The ground-state spin of Ni₁₂ as a ring of 12 with third-neighbour bonds

All 12 sites are Ni²⁺ (s = 1). H = Σ J Sᵢ·Sⱼ over 24 bonds (model values, cm⁻¹):
J = 20 on 1–4, 1–10, 2–5, 2–11, 3–6, 3–12, 4–7, 5–8, 6–9, 7–10, 8–11, 9–12
J = −4 on 1–2, 1–12, 2–3, 3–4, 4–5, 5–6, 6–7, 7–8, 8–9, 9–10, 10–11, 11–12
Without diagonalizing, which total spin from 0 to 12 has the least energy E(S)? M is the total Sᶻ.

Bounds are rounded outwards (lower ones down, upper ones up). Differences and the percentage come from the printed bounds.

Lieb–Mattis fails on the loop 1–2–3–4–1, with its 1 antiferromagnetic bond. A best collinear state turns 2, 3, 4, 8, 9, 10 down and frustrates 1–2, 4–5, 7–8, 10–11, for an energy −288 + 2×16 = −256 and |M| = 0.

S(A) sums the spins on the sites A, and a ⊗ b → c gives the sizes of two spins and of their sum. In a coupled state Sᵢ acts as gᵢS(A) (projection theorem), with g = 1 at first. Joining A to B adds the energy K times the product S(A)·S(B), where K = Σ J gᵢgⱼ over the bonds between them:
  Align S(1,7) to 2: g = 1/2.
  Align S(2,8) to 2: g = 1/2.
  Align S(3,9) to 2: g = 1/2.
  Align S(4,10) to 2: g = 1/2.
  Align S(5,11) to 2: g = 1/2.
  Align S(6,12) to 2: g = 1/2.
  S(1,7) with S(4,10), 2 ⊗ 2 → 0: product (0 − 6 − 6)/2 = −6, K = 4×20×(1/2)×(1/2) = 20, energy −120.
  S(2,8) with S(5,11), 2 ⊗ 2 → 0: product (0 − 6 − 6)/2 = −6, K = 4×20×(1/2)×(1/2) = 20, energy −120.
  S(3,9) with S(6,12), 2 ⊗ 2 → 0: product (0 − 6 − 6)/2 = −6, K = 4×20×(1/2)×(1/2) = 20, energy −120.
So min E ≤ −3×120 = −360, with S = 0. A matrix-product state certifies E(0) ≤ −369.31. Any sector with a lower bound above that is out.

Split H − 20M into solvable pieces and their symmetry images, whose minima add up to a lower bound. M′ is a piece's own M:
  −4 S₁·S₂ is least at 1 ⊗ 1 → 2: 4×(−1) = −4 [12 images]
  20 S(1,7)·S(4,10) − 20M′ is least at 2 ⊗ 2 → 0: 20×(−6) − 20×0 = −120; likewise S(2,8)·S(5,11) and S(3,9)·S(6,12)
The pieces' fields total 20 on every site. The sum is −12×4 − 3×120 = −408, so at M = S, E(S) ≥ −408 + 20S. That reaches −369.31 at S ≈ 1.93, and excludes S ≥ 2.

A moment bound minimizes ⟨H⟩ requiring only ⟨O†O⟩ ≥ 0 for spin polynomials O of a given degree (at degree 3, scalars and vectors on connected sites), and that S² acts as S(S+1) in the moments used. Optimality adds two facts about a sector's lowest state: ⟨[H, Sᵢ·Sⱼ×Sₖ]⟩ = 0, and ⟨[O, [H, O]]⟩ ≥ 0 for O = Σ c Sᵢ·Sⱼ. Certified bounds on E(S) (costs are for S = 0), with a dash where one wasn't run:
S | multiplets | degree 1 (6 moments, <0.1 s) ≥ | degree 2 (126, 0.2 s) ≥ | + optimality (126, 0.3 s) ≥ | + degree 3 (1095, 6 s) ≥ | trial ≤
0 | 4213 | −528.01 | −370.79 | −370.56 | −369.39 | −369.31
1 | 11,298 | −521.67 | −362.22 | −361.70 | −358.78 | −353.00
2 | 15,026 | −509.01 | −345.78 | – | – | –
The spins not listed are already excluded.

Degree 1 removes none; degree 2 removes S = 1. E(0) is enclosed to 0.08 cm⁻¹ (0.022% of 369.31). So the ground state has S = 0, as the collinear state suggests. The lowest level of another spin lies between −358.78 + 369.31 = 10.53 and −353 + 369.39 = 16.39 cm⁻¹ higher.

Uncertified, symmetrized ⟨Sᵢ·Sⱼ⟩ at S = 0 in the last relaxation (trial state in brackets), for one bond of each symmetry class: 0.32 (0.31) on 1–2, −1.48 (−1.48) on 1–4.